A particle in a heptomino

· A B C
D E · ·
F · · ·
G · · ·

A to G are unit squares. Bound the lowest eigenvalue λ of the continuum −∇² in the lettered region, with ψ = 0 on its walls. Is the five-point finite-difference eigenvalue a bound here?

Bounds are rounded outwards (lower ones down, upper ones up). Gaps and percentages come from the printed bounds.

Enlarging the region lowers λ, so the enclosing 4×4 box gives λ ≥ π²(1/16 + 1/16) ≥ 1.233. Rounding it into a disc of the same area 7 also lowers it (Faber–Krahn), so λ ≥ 2.4048²π/7 ≥ 2.595. Along a wall-to-wall chord of length ℓ, the kinetic energy is at least π²/ℓ² per unit probability. Summed over the axis-parallel chords through a point, 1/ℓ² is 1/9 + 1/4 = 13/36 in A and D; 1/4 + 1/4 = 1/2 in E; 1/9 + 1 = 10/9 in B, C, F and G. So λ ≥ 13π²/36 ≥ 3.564.

The inscribed 3×1 rectangle ABC gives λ ≤ 10π²/9 ≤ 10.97. A better trial state mixes the normalized ground states of four rectangles, each extended by zero: u₁ on ABC (3×1, level 10.97), u₂ on DFG (1×3, level 10.97), u₃ on AE (1×2, level 12.34) and u₄ on DE (2×1, level 12.34). Where they overlap, (∫uᵢuⱼ, ∫∇uᵢ·∇uⱼ) is (0.214, 0.767) for u₁u₃ and u₂u₄; (0.360, 1.78) for u₃u₄. These are rounded to the safe side, and ψ = 9u₁ + 9u₂ + 10u₃ + 10u₄ has ∫ψ² ≥ 511.04 and ∫|∇ψ|² ≤ 4877.26, so λ ≤ 9.544.

Hersch's method gives each shared edge its own number p, and adds p∫ψ² over that edge to the energy on one side and −p∫ψ² on the other, which changes nothing in total. Each square then separates into intervals with these Robin coefficients at their ends (∞ at walls), and λ is at least the lowest square's level. The table gives each interval's two coefficients and its ground state, with rounded constants and coordinates measured within the square, and adds up the exact levels, each rounded down.

square | x ends: ground state | y ends: ground state | level ≥
A | (∞, 1.8): sin(2.25x) | (−0.4, ∞): sin(1.26(1−y)) | 5.04 + 1.59 = 6.63
B | (−1.8, 1.9): sinh(1.80(1−x) + 1.8) | (∞, ∞): sin(πy) | −3.24 + 9.86 = 6.62
C | (−1.9, ∞): sinh(1.80(1−x)) | (∞, ∞): sin(πy) | −3.24 + 9.86 = 6.62
D | (∞, −0.4): sin(1.26x) | (1.8, ∞): sin(2.25(1−y)) | 1.59 + 5.04 = 6.63
E | (0.4, ∞): sin(1.79(1−x)) | (∞, 0.4): sin(1.79y) | 3.20 + 3.20 = 6.40
F | (∞, ∞): sin(πx) | (1.9, −1.8): sinh(1.80y + 1.8) | 9.86 − 3.24 = 6.62
G | (∞, ∞): sin(πx) | (∞, −1.9): sinh(1.80y) | 9.86 − 3.24 = 6.62

Hence λ ≥ 6.40, set by E. Subdividing tightens this. Each row below uses the optimal p on its grid for the lower bound, and Rayleigh–Ritz with piecewise biquadratic functions for the upper one. Graded parts grow as 1:3:5:… from both ends.

parts per side | numbers p | functions | lower | upper | gap/upper | time
1 | 6 | 13 | 6.56 | 8.42 | 22% | 7 ms
2 equal | 40 | 81 | 7.32 | 8.29 | 12% | 10 ms
4 equal | 192 | 385 | 7.77 | 8.21 | 5.4% | 30 ms
8 equal | 832 | 1665 | 7.99 | 8.18 | 2.3% | 80 ms
8 graded | 832 | 1665 | 8.06 | 8.17 | 1.3% | 80 ms
16 graded | 3456 | 6913 | 8.131 | 8.160 | 0.36% | 0.4 s

The certificate's 6.40 closes 62% of the gap between the chords' 3.564 and the upper bound 8.160.

On a box, the five-point Laplacian always underestimates λ. On this region it gives, in floating point:

spacing | inner points | eigenvalue | verdict
1/2 | 13 | 8.201 | too high
1/3 | 40 | 8.413 | too high
1/4 | 81 | 8.404 | too high
1/6 | 205 | 8.342 | too high
1/8 | 385 | 8.298 | too high
1/12 | 913 | 8.248 | too high
1/16 | 1665 | 8.223 | too high
1/24 | 3841 | 8.198 | too high

So it is not a lower bound here.